Energy bounds for the spin-1 Ising–XX chain with correlated random bonds

An infinite chain has spins Sₙ of length 1 (ħ = 1). A bond of type A adds SᶻₙSᶻₙ₊₁ to H, and one of type B adds 0.75 (SˣₙSˣₙ₊₁ + SʸₙSʸₙ₊₁). The letters form a Markov chain: A follows A with probability 2/3, and follows B with probability 3/4. Bound the ground-state energy per site, e.

Bounds are rounded outwards (lower ones down, upper ones up). Gaps and percentages come from the printed numbers.

A and B have frequencies 9/13 and 4/13. Share each term equally among the windows of three spins that hold it. H is the sum of the windows' operators, so e is at least the mean of their lowest levels.

bonds | frequency | operator | lowest level
AA | 6/13 | 0.5 Sᶻ₁Sᶻ₂ + 0.5 Sᶻ₂Sᶻ₃ | −1
AB | 3/13 | 0.5 Sᶻ₁Sᶻ₂ + 0.375 (Sˣ₂Sˣ₃ + Sʸ₂Sʸ₃) | −√34/8 ≈ −0.72887
BA | 3/13 | 0.375 (Sˣ₁Sˣ₂ + Sʸ₁Sʸ₂) + 0.5 Sᶻ₂Sᶻ₃ | −√34/8 ≈ −0.72887
BB | 1/13 | 0.375 (Sˣ₁Sˣ₂ + Sʸ₁Sʸ₂) + 0.375 (Sˣ₂Sˣ₃ + Sʸ₂Sʸ₃) | −3√6/8 ≈ −0.91856

So e ≥ −0.8686.

On four spins equal shares give −0.8557. Shares may depend on the word, if they still add up along the chain. These optimized and rounded ones do better:

bonds | frequency | operator | lowest level
AAA | 4/13 | Sᶻ₂Sᶻ₃ | −1
AAB | 2/13 | 0.85 Sᶻ₂Sᶻ₃ + 0.3 (Sˣ₃Sˣ₄ + Sʸ₃Sʸ₄) | −0.95
ABA | 9/52 | 0.15 Sᶻ₁Sᶻ₂ + 0.15 (Sˣ₂Sˣ₃ + Sʸ₂Sʸ₃) + 0.15 Sᶻ₃Sᶻ₄ | −3√6/20 ≈ −0.3674
ABB | 3/52 | 0.15 Sᶻ₁Sᶻ₂ + 0.25 (Sˣ₂Sˣ₃ + Sʸ₂Sʸ₃) + 0.2 (Sˣ₃Sˣ₄ + Sʸ₃Sʸ₄) | −0.5834
BAA | 2/13 | 0.3 (Sˣ₁Sˣ₂ + Sʸ₁Sʸ₂) + 0.85 Sᶻ₂Sᶻ₃ | −0.95
BAB | 1/13 | 0.3 (Sˣ₁Sˣ₂ + Sʸ₁Sʸ₂) + 0.7 Sᶻ₂Sᶻ₃ + 0.3 (Sˣ₃Sˣ₄ + Sʸ₃Sʸ₄) | −1.0200
BBA | 3/52 | 0.2 (Sˣ₁Sˣ₂ + Sʸ₁Sʸ₂) + 0.25 (Sˣ₂Sˣ₃ + Sʸ₂Sʸ₃) + 0.15 Sᶻ₃Sᶻ₄ | −0.5834
BBB | 1/52 | 0.2 (Sˣ₁Sˣ₂ + Sʸ₁Sʸ₂) + 0.35 (Sˣ₂Sˣ₃ + Sʸ₂Sʸ₃) + 0.2 (Sˣ₃Sˣ₄ + Sʸ₃Sʸ₄) | −0.8827

So e ≥ −0.8264.

From above, cut the chain into blocks in symmetrized ground states, so that cut bonds average to zero. For example, open blocks have ground energies −1.000 for A, −1.061 for B, −3.000 for AAA, −2.458 for AAB, −2.264 for ABA, −2.352 for ABB, −2.248 for BAB and −2.681 for BBB. Cuts chosen from left to right, each after seeing the bonds of the longest allowed block and the next bond, give e ≤ −0.509 for blocks of up to 2 spins, −0.666 for 4, −0.723 for 6 and −0.750 for 8.

In the optimized lower bounds below, each window may pass to the next any operator on their common spins, which can beat the shares printed above. A gap is the distance to −0.750, as a fraction of |e| ≈ 0.750.

spins | words | equal shares | gap | optimized | gap | time
3 | 4 | −0.8686 | 16% | −0.843 | 12% | 0.2 s
4 | 8 | −0.8557 | 14% | −0.818 | 9.1% | 2 s

Hence −0.818 ≤ e ≤ −0.750. The lower bound comes from the optimized windows of four spins in this table, by a separate certificate that is not printed. As an uncertified estimate, a matrix-product state on a typical sample of 1500 bonds has −0.807 per site, which suggests that roughly 84% of this gap is the upper bound's.